Weighted cluster bounds for the Hubbard model on the simple cubic lattice at n = 2/3

Spin-½ electrons move on an infinite three-dimensional lattice. The bond vectors, in the lattice basis, are (1,0,0), (0,1,0), (0,0,1). Each site has six bonds.

  H = −Σ_bonds t T_ij + Σ_sites U d_i,

with T_ij = Σ_σ (c†_iσ c_jσ + h.c.), n_i = n_i↑ + n_i↓ and d_i = n_i↑ n_i↓. Here t = 1 and U = 6. There are n = 2/3 electrons per site, and e is the ground-state energy per site. How well do clusters of 2 to 8 sites, and stars, bound e from below?

Bounds are rounded outwards (lower ones down, upper ones up), and levels are rounded down unless marked “about”. Unless stated otherwise, gaps and percentages come from the printed numbers.

Single bonds. Sharing each site's terms equally among its bonds writes H as a sum of two-site operators h.
  3 per cell: h = −T_12 + (d_1 + d_2). Its covalent and even ionic singlets form [[0, −2], [−2, 1]]. With N = 0 to 4 electrons the lowest levels are 0, −1, 0.5 − 0.5√17 ≥ −1.5616, 0 and 2.
A bond holds N = 4/3 on average, and the cheapest mixture has N = 1 and 2, with weights 2/3 and 1/3, so e ≥ 3 × [2/3 × (−1) + 1/3 × (−1.5616)] = −3.5616.

Stars. Give each site its own terms, with μ = 0.5, and half of each of its bonds. Its neighbours then enter through a single orbital 2, with hopping ½√(Σt²).
  Σt² = 6 × 1², so h = −√1.5 T_12 + 6 d_1 − 0.5 n_1, with lowest levels 0, −1.5, −2.2483, 2.25 − 0.25√145 ≥ −0.7604 and 5 for N = 0 to 4.
So e ≥ −2.2483 + 0.5 × 2/3 ≥ −1.9150.

Upper bounds come from trial states. Uncorrelated sites, filled at random so as to minimize just the on-site terms, have energy 0. A Hartree–Fock state in a doubled cell (local spins up to 0.19, hardly any net spin) gives e ≤ −1.1623. Separate rods holding 2/3 of the bonds, in matrix-product states of bond dimension 50, give e ≤ −1.0239. A gap is the distance from a lower bound to −1.1623, relative to the energy 1.1623 gained over the uncorrelated sites.

Anderson's clusters. Averaging a ground state over the lattice's symmetries keeps its energy and gives equivalent terms equal means. So if a cluster operator h has the same total coefficient, for each type of term, as one cell of H − μ Σ n_i, then e − (2/3)μ = ⟨h⟩, which is at least the lowest level λ of h over all sectors of particle number and Sᶻ. Each bound has its own best μ, and a cluster's means refer to a mixture of the lowest states of h with the right density. The table gives the lower bound on e when each total is shared equally, and when the shares are optimized. Sites are named by position, so 100 is the site at (1,0,0).
row | sites | shape | bonds | largest sector | equal weights | optimized | gap | seconds
(a) | 000 001 010 | path | 2 | 9 | −3.6343 | −3.4642 | 198% | <0.1
(b) | 000 001 010 011 | 4-ring | 4 | 36 | −2.5208 | −2.5208 | 117% | <0.1
(c) | 000 001 010 100 | star | 3 | 36 | −2.9333 | −2.7635 | 138% | <0.1
(d) | 000 001 010 011 100 | 4-ring, one dangling site | 5 | 100 | −2.5784 | −2.4479 | 111% | 0.2
(e) | 001 010 011 012 021 | star | 4 | 100 | −2.5627 | −2.3695 | 104% | 0.1
(f) | 000 001 010 011 100 101 | two 4-rings | 7 | 400 | −2.4226 | −2.2947 | 97% | 0.3
(g) | 001 010 011 012 021 111 | star | 5 | 400 | −2.3044 | −2.0983 | 81% | 0.5
(h) | 000 001 010 011 100 101 110 | three 4-rings | 9 | 1225 | −2.1876 | −2.1515 | 85% | 1
(i) | 011 101 110 111 112 121 211 | star | 6 | 1225 | −2.1117 | −1.8989 | 63% | 1
(j) | 000 001 010 011 100 101 110 111 | six 4-rings | 12 | 4900 | −1.9643 | −1.9643 | 69% | 2
(k) | 011 012 101 110 111 112 121 211 | 4-ring, four dangling sites | 8 | 4900 | −2.3134 | −1.8986 | 63% | 10
With equal weights (d), (e) and (k) each lose to some smaller cluster. Optimized, (i) with 7 sites beats every equal-weight row. At equal size, optimized (e) beats (d), (g) beats (f), (i) beats (h) and (k) beats (j) despite having fewer bonds.

Number the sites as listed, from 1. Row (a) has bonds 12 13. Its optimized weights, at μ = 0, round to
  h = −3(T_12 + T_13)/2 + 3.8 d_1 + 2.2(d_2 + d_3)/2 + 0.46 n_1 − 0.46(n_2 + n_3)/2.
With 0, 1, 2, … electrons the lowest levels are about 0.00, −2.03, −3.464, −3.33, −2.64, 0.72, 6.00. The proved minimum gives e ≥ −3.4642.

Row (f) has bonds 12 13 15 24 26 34 56. Its optimized weights, at μ = 0, round to
  h = −0.6 T_12 − 1.89(T_13 + T_15 + T_24 + T_26)/4 − 0.51(T_34 + T_56)/2 + 4.15(d_1 + d_2)/2 + 1.85(d_3 + d_4 + d_5 + d_6)/4 − 0.33(n_1 + n_2)/2 + 0.33(n_3 + n_4 + n_5 + n_6)/4.
The levels are about 0.00, −1.20, −2.10, −2.23, −2.295, −2.254, −2.14, −1.53, −0.81, 0.01, 1.03, 3.26, 6.00. The proved minimum gives e ≥ −2.2948. A separate certificate, not shown, has less rounded coefficients, and its own minimum over all particle numbers gives −2.2947.

Row (g) has bonds 13 23 34 35 36. Its optimized weights, at μ = 0.33, round to
  h = −3(T_13 + T_23 + T_34 + T_35 + T_36)/5 + 1.34(d_1 + d_2 + d_4 + d_5 + d_6)/5 + 4.66 d_3 − 0.15(n_1 + n_2 + n_4 + n_5 + n_6)/5 − 0.18 n_3.
The levels are about 0.00, −1.45, −2.316, −2.316, −2.318, −2.316, −2.297, −2.08, −1.86, −1.64, −1.41, 0.47, 5.34. The proved minimum gives e ≥ −2.3183 + 0.33 × 2/3 = −2.0983.

Row (k) has bonds 12 15 26 35 45 56 57 58. In its certificate, at μ = 0.36, h is the sum over rows of the coefficient times the average of the operators.
operators | equal share | mean at equal shares (uncertified) | optimized coefficient, rounded
T_ij, total −3:
  T_12, T_26 | 1/4 | 1.22 | 0
  T_15, T_56 | 1/4 | 0.56 | −1
  T_35, T_45, T_57, T_58 | 1/2 | 0.87 | −2
d_i, total 6:
  d_1, d_6 | 1/4 | 0.04 | 0.45
  d_2 | 1/8 | 0.11 | 0
  d_3, d_4, d_7, d_8 | 1/2 | 0.02 | 0.85
  d_5 | 1/8 | 0.16 | 4.7
n_i, total −0.36:
  n_1, n_6 | 1/4 | 0.57 | −0.04
  n_2 | 1/8 | 0.81 | 0
  n_3, n_4, n_7, n_8 | 1/2 | 0.63 | −0.08
  n_5 | 1/8 | 0.87 | −0.24
The levels are about 0.00, −1.36, −2.139, −2.139, −2.140, −2.140, −2.140, −2.139, −2.138, −2.121, −1.94, −1.76, −1.58, −1.39, −1.20, 0.49, 5.28. The proved minimum gives e ≥ −2.1401 + 0.36 × 2/3 = −1.9001. A separate certificate with less rounded coefficients gives −1.8986. Equal weights let ⟨T_12⟩ exceed ⟨T_15⟩ by 0.66, and the optimum brings both to about 0.72. Site 2 ends up unused.

Reweighting (k) gains 0.4148, or 36% of its gap at equal weights. By the unrounded bounds of separate runs, reweighting only T_ij gives 44% of that gain, only d_i gives 35% and only n_i gives 16%. Reweighting all but T_ij gives 37%, all but d_i gives 64% and all but n_i gives 98%.

The gap 0.7363 of (k) splits among the terms of H by the difference of their uncertified means:
term | coefficient per site | mean in the bound | in the best trial state | part of the gap
T_ij | −3 | 0.7191 | 0.5339 | 0.556
d_i | 6 | 0.0432 | 0.0732 | 0.180

Result: −1.8986 ≤ e ≤ −1.1623, a gap of 63%. The lower bound comes from the separate certificate for row (k).